A Delsarte–Yudin test of the tensor product of simplices with 3 and 9 vertices as a ground state of 1/(r² + 1) on S¹⁵

N = 27 classical particles lie on the unit sphere in ℝ¹⁶, and r is the chord between two. The energy E sums 1/(r² + 1) over all 351 pairs, and E₀ is its minimum. The candidate is the tensor products of unit vectors to the vertices of regular simplices of 3 and 9 points.

Bounds are rounded outwards (lower ones down, upper ones up) after allowing for numerical error, which can move even a round value. Unlike other decimals, differences from a bound (also as percentages) use its printed value, and shares of the slack are rounded so that they add up.

Inner products multiply. Changing a factor contributes −1/2 and −1/8 respectively, in 2 and 8 ways.

With t = x·y = 1 − r²/2, a pair has f(t) = 1/(3 − 2t). The zonal polynomials of S¹⁵ are P₁ = t, P₂ = (16t² − 1)/15, P₃ = (6t³ − t)/5, P₄ = (120t⁴ − 36t² + 1)/85, P₅ = (88t⁵ − 40t³ + 3t)/51, … Decimals are calculated from unrounded values, and then rounded.
t | partners n | f | P₂ | P₃ | P₄ | P₅
−1/2 | 2 | 1/4 | 1/5 | −1/20 | −1/170 | 1/68
−1/8 | 8 | 4/13 | −1/20 | 29/1280 | 239/43520 | −409/69632
1/16 | 16 | 8/23 | −1/16 | −25/2048 | 83/8192 | 457/131072
So E/N = ½ Σ n f = 5099/1196. The candidate's structure factors S_k = 1 + Σ n P_k are S₁ = 0, S₂ = 0, S₃ = 567/640, S₄ = 10395/8704, S₅ = 8505/8192, so it's a 2-design. Any configuration's S_k are sums of squares, and for h = Σ c_k P_k,
2E/N = 27c₀ − h(1) + Σ n (f − h) + Σ_(k≥1) c_k S_k.
A bound needs h ≤ f and c₁, c₂, … ≥ 0.

Interpolating f at its own −1/2, −1/2, −1/8, −1/8, 1/16, 1/16 gives Newton coefficients 1/4, 1/8, 1/13, 8/169, 128/3887, 2048/89401, and h = 0.343223 + 0.2396 P₁ + (111471/715208) P₂ + 0.0907793 P₃ + (3808/89401) P₄ + (13056/983411) P₅. It proves E₀/N ≥ 4.1908, and misses the candidate by (c₃S₃ + c₄S₄ + c₅S₅)/2 ≈ 0.073.

In an ideal 2-design, the 26 partners would have Σt = −1, Σt² = 11/16. Radau quadrature puts them at −1 and the root of 80t + 1, with weights 0.68, 25.32. The divided differences of f at −1, −1/80, −1/80 are
order 0: 1/5, 40/121, 40/121
order 1: 16/121, 3200/14641
order 2: 1280/14641
Newton's products expand as
t + 1 = 1 + P₁
(t + 1)(t + 1/80) = 3/40 + (81/80) P₁ + (15/16) P₂
So h = 24801/73205 + (3232/14641) P₁ + (1200/14641) P₂. The slack f − h = (1280/14641)(t + 1)(t + 1/80)²/(3/2 − t) is nonnegative on [−1, 1). Hence E₀/N ≥ (27c₀ − h(1))/2 = (27 × 24801/73205 − 46961/73205)/2, and
4.2528 ≤ E₀/N ≤ 4.2634.

These bounds differ by 0.0106, which is 5.3% of the 0.200 saved over random positions. Of the slack, 49.6% comes from t = −1/2, 22.7% from t = −1/8 and 27.7% from t = 1/16. The candidate is not a ground state: numerical descent reaches a verified E/N ≤ 4.2575, which is below the candidate's E/N by 0.00588, or 55% of the gap. So 4.2528 ≤ E₀/N ≤ 4.2575.

Lower degrees give 4.224 (degree 1, contacts at −0.038).